Sums of squares for the gap of a 5-state chain with a matrix-product ground state

On an infinite chain with the states |0⟩, |1⟩, |2⟩, |3⟩, |4⟩, Ω has amplitudes ⋯A(s₁)A(s₂)⋯, where
A(0) = [[0,0,1], [0,0,0], [0,0,0]]
A(1) = [[0,0,0], [0,2,0], [0,0,2]]
A(2) = [[0,0,0], [2,0,0], [0,−1,0]]
A(3) = [[0,1,0], [0,0,0], [−1,0,0]]
A(4) = [[0,0,0], [0,0,1], [−1,0,0]]
In H = Σhᵢ, each h projects 2 adjacent sites on the kernel of their density matrix in Ω. Bound the bulk gap Δ.

All bounds are rounded outwards (lower ones down, upper ones up). The factor after “at least” comes from the printed bounds, and is rounded down.

The entries of A(s₁)A(s₂) give the 2-site states that occur in Ω:
(1,1): −|03⟩ − |04⟩ + 2|32⟩
(1,2): −|02⟩ + 2|31⟩
(1,3): 2|01⟩ + |34⟩
(2,1): 4|12⟩ − |43⟩ − |44⟩
(2,2): 4|11⟩ + 2|23⟩ − |42⟩
(2,3): 2|14⟩ + 2|20⟩ + 2|41⟩
(3,1): −2|13⟩ − 2|14⟩ − 2|22⟩
(3,2): −2|12⟩ − 2|21⟩ − |33⟩ − |43⟩
(3,3): 4|11⟩ − |24⟩ − |30⟩ − |40⟩
They span 9 of 25 dimensions. Products of length 2 span all 3×3 matrices and 3 sites have exactly 9 zero-energy states. So on any longer stretch those differ only by their end indices, and Ω is the infinite chain's only one. The range of h, split into the parts P that it does not mix, is the orthogonal complement, spanned by these orthogonal vectors (squared norms in brackets):
P₁: φ₁ = |00⟩ (1)
P₂: φ₂ = |10⟩ (1)
P₃: φ₃ = |01⟩ − 2|34⟩ (5)
P₄: φ₄ = 2|02⟩ + |31⟩ (5)
P₅: φ₅ = |03⟩ − |04⟩ (2); φ₆ = |03⟩ + |04⟩ + |32⟩ (3)
P₆: φ₇ = |24⟩ − |30⟩ (2); φ₈ = |23⟩ + 2|42⟩ (5); φ₉ = |24⟩ + |30⟩ − 2|40⟩ (6); φ₁₀ = 15|11⟩ − 24|23⟩ + 20|24⟩ + 20|30⟩ + 20|40⟩ + 12|42⟩ (2145)
P₇: φ₁₁ = |33⟩ − |43⟩ + |44⟩ (3); φ₁₂ = |12⟩ − 2|21⟩ + 2|43⟩ + 2|44⟩ (13); φ₁₃ = 6|12⟩ + 27|21⟩ − 52|33⟩ − 14|43⟩ + 38|44⟩ (5109)
P₈: φ₁₄ = |13⟩ − |22⟩ (2); φ₁₅ = |20⟩ − |41⟩ (2); φ₁₆ = |13⟩ − 2|14⟩ + |20⟩ + |22⟩ + |41⟩ (8)

The transfer map E(X) = ΣA(s)XA(s)ᵀ is [[0,1,1], [4,4,1], [2,1,4]] on X₁₁,X₂₂,X₃₃ and [[0,0,0], [−2,4,−1], [−1,0,0]] on X₁₂,X₂₃,X₃₁ (likewise transposed). From (x + 1)x⁴(x − 3)(x − 4)²(x − 6) = 0 its top eigenvalue is λ = 6, with left eigenvector L = diag(1, 1, 1) and right R = diag(3, 10, 8). The next in modulus is 4, so the correlation length is 2.47.

Upper bound. Superpose, with phases zˣ = e^(ikx), the states in which site x has B in place of A, where B(0) = 0, B(1) = e₁₂ − 4e₂₃, B(2) = e₁₁ + 2e₃₃, B(3) = −3e₁₃, B(4) = 0 in matrix units eᵢⱼ. A term of H feels only the copies with B under it, and each φ with N ≠ 0 contributes:
φ | N = ⟨φ|BA + zAB⟩ | tr(N†LNR)/‖φ‖²
φ₃ | −6e₁₁ | 108/5
φ₄ | −6e₁₃ − ze₃₂ | 298/5
φ₆ | 3e₁₂ − ze₃₁ | 31
φ₇ | −2e₃₁ | 6
φ₈ | e₁₂ − 2ze₂₃ + (−2−2z)e₃₁ | 66/5 + (24/5) cos k
φ₉ | −2e₃₁ | 2
φ₁₀ | 6e₁₂ + (−120+48z)e₂₃ + (8−12z)e₃₁ | 44872/715 − (30912/715) cos k
φ₁₁ | 3e₁₁ | 9
φ₁₂ | 2e₁₁ + (4−4z)e₂₂ + (−8+2z)e₃₃ | 876/13 − (576/13) cos k
φ₁₃ | −144e₁₁ + (24+54z)e₂₂ + (108−66z)e₃₃ | 44.10 − 17.25 cos k
φ₁₄ | (4−2z)e₂₁ + 2e₃₂ | 50 − 24 cos k
φ₁₅ | e₁₃ + ze₃₂ | 9
φ₁₆ | −e₁₃ + (−4+2z)e₂₁ + (−2−z)e₃₂ | 59/4 − cos k
The sum 390.4 − 125.0 cos k, over λ²tr(LR) = 756, is the energy per site: 0.3511 at k = 0. Copies 0,1,2,3 sites apart overlap by 35/18, 208/189, 143/162, 871/1512, and the Fourier sum of all overlaps is the squared norm per site, 3035/324. So Δ ≤ 0.0375. The single mode Σₓe^(ikx)(Oₓ − ⟨O⟩)Ω with O = |1⟩⟨4| and k = 0 gives 0.150. Optimizing B on 1, 2, 3 sites (36, 180, 900 parameters, 5 s) gives Δ ≤ 0.0345, 0.0288, 0.0280 at k = 0.

Lower bounds. Let εₘ be the least nonzero level of m consecutive terms with open ends. Terms more than 1 apart commute, so their products are ≥ 0, and ‖h‖ ≤ 1. Squaring the block and adding its translates, as Knabe did, then gives Δ ≥ (mεₘ − 1)/(m − 1), which no length below makes positive. More flexibly, a semidefinite program makes Σᵢⱼhᵢhⱼ/(m − |i − j|) − γΣhᵢ/m + Y⊗1 − 1⊗Y ≥ 0 on the block, where Y acts on the excited states of m − 1 terms, within each class of strings that they connect. Over all translates Y cancels and only distant products are missing, so H² ≥ γH and Δ ≥ γ.
m | largest matrix | εₘ ≥ | unknowns in Y | γ | seconds
2 | 41 | 0.0598 | 29 | fails (≈ −0.52) | 0.1
3 | 208 | 0.0705 | 1888 | fails (≈ −0.026) | 4

So Δ ≤ 0.0280, and none of these lower bounds is positive. The level ε₃ exceeds Δ by a factor of at least 2.5. A ring of 6 sites has gap 0.0314 (uncertified), but these bounds are for the infinite chain.